The best constant in an uncertainty relation for ⟨r⟩

(a) For a particle in two dimensions and ħ = 1, let K be the infimum of ⟨p²⟩⟨r⟩² over states with angular momentum ℓ = 1. Enclose K, and compare it with Heisenberg's 4 for ⟨p²⟩⟨r²⟩.
(b) For a particle in two dimensions and ħ = 1, let K be the infimum of ⟨p²⟩⟨r⟩² over states with angular momentum ℓ = 2. Enclose K, and compare it with Heisenberg's 9 for ⟨p²⟩⟨r²⟩.
(c) For a particle in two dimensions and ħ = 1, let K be the infimum of ⟨p²⟩⟨r⟩² over states with angular momentum ℓ = 3. Enclose K, and compare it with Heisenberg's 16 for ⟨p²⟩⟨r²⟩.

Bounds are rounded outwards (lower ones down, upper ones up). Gaps and percentages come from the rounded numbers as printed.

(a) Dilating a state turns ⟨p²⟩ + ⟨r⟩ into ⟨p²⟩/s² + s⟨r⟩. Minimizing over dilations shows that for H = p² + V, with V = r, the lowest energy E₀ with angular momentum ℓ = 1 satisfies K = (4/27)E₀³. Writing ψ = re^(iθ)f(r) makes f a radial function in 4 dimensions, with ∇²f = f″ + 3f′/r and weight r³.

For real W(r), integrating ‖f′ + Wf‖² by parts gives H = A†A + U, with A = d/dr + W and U = V + div W − W², where div W = W′ + 3W/r (it is enough to treat f that vanish near r = 0). As A†A ≥ 0, E₀ ≥ inf U, and a number lies under U if the difference can be written with no negative term.

With W = a, U = r − a² + 3a/r, and inf U is largest near a = 0.908. For W = 1,
  div W = 3/r and W² = 1
  U = r − 1 + 3/r
  r(U − 17/7) = r² − 24r/7 + 3 = (r − 12/7)² + 3/49 ≥ 0
so E₀ ≥ 17/7 > 2.428. Hence K ≥ (4/27)(17/7)³ = 19652/9261 > 2.122.

Upper bound. The mean energy of any trial state is at least E₀. The state f = e^(−a²r²/2) has ⟨rⁿ⁺²⟩/⟨rⁿ⟩ = (n + 4)/(2a²) and ⟨r⟩ = 3√π/(4a), and kinetic energy 2a². So ⟨H⟩ = 2a² + 3√π/(4a), which has a minimum near a = 0.693, and a = 2/3 gives E₀ ≤ 8/9 + 9√π/8 < 2.883. The same formula turns that into K ≤ (4/27)(2.883)³ < 3.551.

So 2.122 ≤ K ≤ 3.551, a gap of 41% of K itself. Numerically (uncertified) K ≈ 3.5099. On the same scale the lower bound misses it by 40%, and the upper by 1.2%. The relation with Heisenberg's constant 4 is therefore false.

(b) Minimizing over dilations shows that for H = p² + V, with V = r, the lowest energy E₀ with angular momentum ℓ = 2 satisfies K = (4/27)E₀³. Writing ψ = r²e^(2iθ)f(r) makes f a radial function in 6 dimensions, with ∇²f = f″ + 5f′/r and weight r⁵.

For real W(r), integrating ‖f′ + Wf‖² by parts gives H = A†A + U, with A = d/dr + W and U = V + div W − W², where div W = W′ + 5W/r (it is enough to treat f that vanish near r = 0).

With W = a, U = r − a² + 5a/r, and inf U is largest near a = 1.08. For W = 1,
  div W = 5/r and W² = 1
  U = r − 1 + 5/r
  r(U − 31/9) = r² − 40r/9 + 5 = (r − 20/9)² + 5/81 ≥ 0
so E₀ ≥ 31/9 > 3.44. Hence K ≥ (4/27)(31/9)³ > 6.05.

Upper bound. The state f = e^(−a²r²/2) has ⟨rⁿ⁺²⟩/⟨rⁿ⟩ = (n + 6)/(2a²) and ⟨r⟩ = 15√π/(16a), and kinetic energy 3a². So ⟨H⟩ = 3a² + 15√π/(16a), which has a minimum near a = 0.652, and a = 2/3 gives E₀ ≤ 4/3 + 45√π/32 < 3.8259. The same formula turns that into K ≤ (4/27)(3.8259)³ < 8.30.

So 6.05 ≤ K ≤ 8.30, a gap of 27% of K itself. Numerically (uncertified) K ≈ 8.242. On the same scale the lower bound misses it by 27%, and the upper by 0.70%. The relation with Heisenberg's constant 9 is therefore false.

(c) Minimizing over dilations shows that for H = p² + V, with V = r, the lowest energy E₀ with angular momentum ℓ = 3 satisfies K = (4/27)E₀³. Writing ψ = r³e^(3iθ)f(r) makes f a radial function in 8 dimensions, with ∇²f = f″ + 7f′/r and weight r⁷.

For real W(r), integrating ‖f′ + Wf‖² by parts gives H = A†A + U, with A = d/dr + W and U = V + div W − W², where div W = W′ + 7W/r (it is enough to treat f that vanish near r = 0).

With W = a, U = r − a² + 7a/r, and inf U is largest near a = 1.21. For W = 4/3,
  div W = 28/(3r) and W² = 16/9
  U = r − 16/9 + 28/(3r)
  r(U − 389/90) = r² − 61r/10 + 28/3 = (r − 61/20)² + 37/1200 ≥ 0
so E₀ ≥ 389/90 > 4.322. Hence K ≥ (4/27)(389/90)³ > 11.962.

Upper bound. The state f = e^(−a²r²/2) has ⟨rⁿ⁺²⟩/⟨rⁿ⟩ = (n + 8)/(2a²) and ⟨r⟩ = 35√π/(32a), and kinetic energy 4a². So ⟨H⟩ = 4a² + 35√π/(32a), which has a minimum near a = 0.623, and a = 5/8 gives E₀ ≤ 25/16 + 7√π/4 < 4.6643. The same formula turns that into K ≤ (4/27)(4.6643)³ < 15.034.

So 11.962 ≤ K ≤ 15.034, a gap of 21% of K itself. Numerically (uncertified) K ≈ 14.9741. On the same scale the lower bound misses it by 20%, and the upper by 0.40%. The relation with Heisenberg's constant 16 is therefore false.